A quantum dot of 15 unit cubes in four layers

Layer 1:
· · · ·
· · · ·
· A · ·
· · · ·

Layer 2:
B · · ·
C D · ·
E F G ·
H · · ·

Layer 3:
· · · ·
· I J K
· L M ·
· · · ·

Layer 4:
· · · ·
· N O ·
· · · ·
· · · ·

Layers are stacked along z, with x to the right and y up the page. Bound the lowest eigenvalue λ of the continuum −∇² in the union of A to O, with ψ = 0 on its surface. Then bound the probabilities of some well-occupied cubes.

Bounds, including those on probabilities, are rounded outwards (lower ones down, upper ones up). Gaps and the probabilities' ranges come from the printed bounds.

Enlarging the dot lowers λ, so the enclosing 4×4×4 box gives λ ≥ π²(1/16 + 1/16 + 1/16) ≥ 1.850. The ball of the same volume 15, with a radius just under 1.5300, lies lower too (Faber–Krahn), so λ ≥ π²/1.5300² ≥ 4.216. Along a wall-to-wall chord of length ℓ, the kinetic energy is at least π²/ℓ² per unit probability. Summed over the axis-parallel chords through a point, 1/ℓ² is 1/9 + 1/9 + 1/4 = 17/36 in F and I; 1/9 + 1/4 + 1/4 = 11/18 in D, J and L; 1/4 + 1/4 + 1/4 = 3/4 in M; 1/16 + 1/9 + 1 = 169/144 in E; 1/16 + 1/4 + 1 = 21/16 in C; 1/9 + 1/4 + 1 = 49/36 in G and N; and no less in A, B, H, K and O. So λ ≥ 17π²/36 ≥ 4.660.

A plane section, which costs at least its own lowest level (certified separately), can replace two of the chords. Each cube then pays for its section and for the chord normal to it.

normal | sections and their lower bounds | a cheapest cube | λ ≥
x | ADFILN 4.49; GJMO 8.58; BCEH 10.48; K 19.73 | F: 4.49 + π²/9 | 5.58
y | AEFGLM 4.31; CDIJKNO 4.45; B, H 19.73 | E: 4.31 + π²/16 | 4.92
z | BCDEFGH 4.30; IJKLM 4.69; NO 12.33; A 19.73 | D: 4.30 + π²/9 | 5.39

The inscribed 2×2×1 box CDEF gives λ ≤ 3π²/2 ≤ 14.81. A better trial state mixes the normalized ground states of four boxes, each extended by zero: u₁ on CDEF (2×2×1, level 14.81), u₂ on DFIL (1×2×2, level 14.81), u₃ on FGLM (2×1×2, level 14.81) and u₄ on IJLM (2×2×1, level 14.81). Where they overlap, (∫uᵢuⱼ, ∫∇uᵢ·∇uⱼ) is (0.360, 2.67) for u₁u₂, u₂u₃, u₂u₄ and u₃u₄; (0.114, 0.283) for u₁u₃. These are rounded to the safe side, and ψ = 7u₁ + 10u₂ + 9u₃ + 8u₄ has ∫ψ² ≥ 533.004 and ∫|∇ψ|² ≤ 6055.878, so λ ≤ 11.37.

Hersch's method gives each shared face its own number p, and adds p∫ψ² over that face to the energy on one side and −p∫ψ² on the other, which changes nothing in total. Each cube then separates into intervals with these Robin coefficients at their ends (∞ at walls), and λ is at least the lowest cube's level. The table gives each interval's two coefficients and its ground state, with rounded constants and coordinates measured within the cube, and adds up the exact levels, each rounded down.

cube | x ends: ground state | y | z | level ≥
A | (∞, ∞): sin(πx) | (∞, ∞): sin(πy) | (∞, −3.4): sinh(3.39z) | 9.86 + 9.86 − 11.51 = 8.21
B | (∞, ∞): sin(πx) | (−3.4, ∞): sinh(3.39(1−y)) | (∞, ∞): sin(πz) | 9.86 − 11.51 + 9.86 = 8.21
C | (∞, −1.9): sinh(1.80x) | (0, 3.4): cos(1.22y) | (∞, ∞): sin(πz) | −3.24 + 1.50 + 9.86 = 8.12
D | (1.9, ∞): sin(2.27(1−x)) | (−0.7, ∞): sin(0.921(1−y)) | (∞, −0.2): sin(1.43z) | 5.14 + 0.84 + 2.05 = 8.03
E | (∞, −1.9): sinh(1.80x) | (3.4, 0): cos(1.22(1−y)) | (∞, ∞): sin(πz) | −3.24 + 1.50 + 9.86 = 8.12
F | (1.9, 1.5): cos(1.61x − 0.87) | (∞, 0.7): sin(1.92y) | (3.4, 0.1): sin(1.29z + 0.36) | 2.60 + 3.68 + 1.65 = 7.93
G | (−1.5, ∞): sinh(1.29(1−x)) | (∞, ∞): sin(πy) | (∞, −1.1): sinh(0.553z) | −1.66 + 9.86 − 0.31 = 7.89
H | (∞, ∞): sin(πx) | (∞, −3.4): sinh(3.39y) | (∞, ∞): sin(πz) | 9.86 − 11.51 + 9.86 = 8.21
I | (∞, 0.8): sin(1.96x) | (0.1, ∞): sin(1.63(1−y)) | (0.2, 1.9): sin(1.18(1−z) + 0.56) | 3.83 + 2.66 + 1.39 = 7.88
J | (−0.8, 3.4): sinh(0.254(1−x) + 0.075) | (0, ∞): cos(πy/2) | (∞, 2.3): sin(2.35z) | −0.07 + 2.46 + 5.50 = 7.89
K | (−3.4, ∞): sinh(3.39(1−x)) | (∞, ∞): sin(πy) | (∞, ∞): sin(πz) | −11.51 + 9.86 + 9.86 = 8.21
L | (∞, 0.5): sin(1.84x) | (∞, −0.1): sin(1.50y) | (−0.1, ∞): sin(1.50(1−z)) | 3.37 + 2.26 + 2.26 = 7.89
M | (−0.5, ∞): sin(1.17(1−x)) | (∞, 0): sin(πy/2) | (1.1, ∞): sin(2.06(1−z)) | 1.35 + 2.46 + 4.24 = 8.05
N | (∞, −0.4): sin(1.26x) | (∞, ∞): sin(πy) | (−1.9, ∞): sinh(1.80(1−z)) | 1.59 + 9.86 − 3.24 = 8.21
O | (0.4, ∞): sin(1.79(1−x)) | (∞, ∞): sin(πy) | (−2.3, ∞): sinh(2.25(1−z)) | 3.20 + 9.86 − 5.06 = 8.00

Hence λ ≥ 7.88, set by I, which beats the planes' 5.58. Subdividing tightens this. Each row below uses the optimal p on its grid for the lower bound, and Rayleigh–Ritz with piecewise triquadratic functions for the upper one. Graded parts grow as 1:3:5 from both ends.

parts per side | numbers p | functions | lower | upper | gap/upper | time
1 | 19 | 39 | 7.96 | 9.71 | 18% | 10 ms
2 equal | 256 | 591 | 8.49 | 9.48 | 10% | 60 ms
4 equal | 2464 | 6111 | 8.90 | 9.38 | 5.1% | 0.6 s
4 graded | 2464 | 6111 | 9.01 | 9.35 | 3.6% | 0.8 s
6 graded | 8784 | 22319 | 9.16 | 9.33 | 1.8% | 4.8 s

Add a potential ±v where the ground state has probability P. As a trial state it gives λ(±v) ≤ λ ± vP, so with λ ≤ 9.33, Hersch's lower bounds on λ(+v) and λ(−v) confine P.

place | v | λ(+v) ≥ | λ(−v) ≥ | proved range of P | best trial state
F | 5 | 9.70 | 7.27 | 7.4% to 41.2% | 21.7%
L | 5 | 9.75 | 7.72 | 8.4% to 32.2% | 20.1%
I | 5 | 9.65 | 7.63 | 6.4% to 34.0% | 18.5%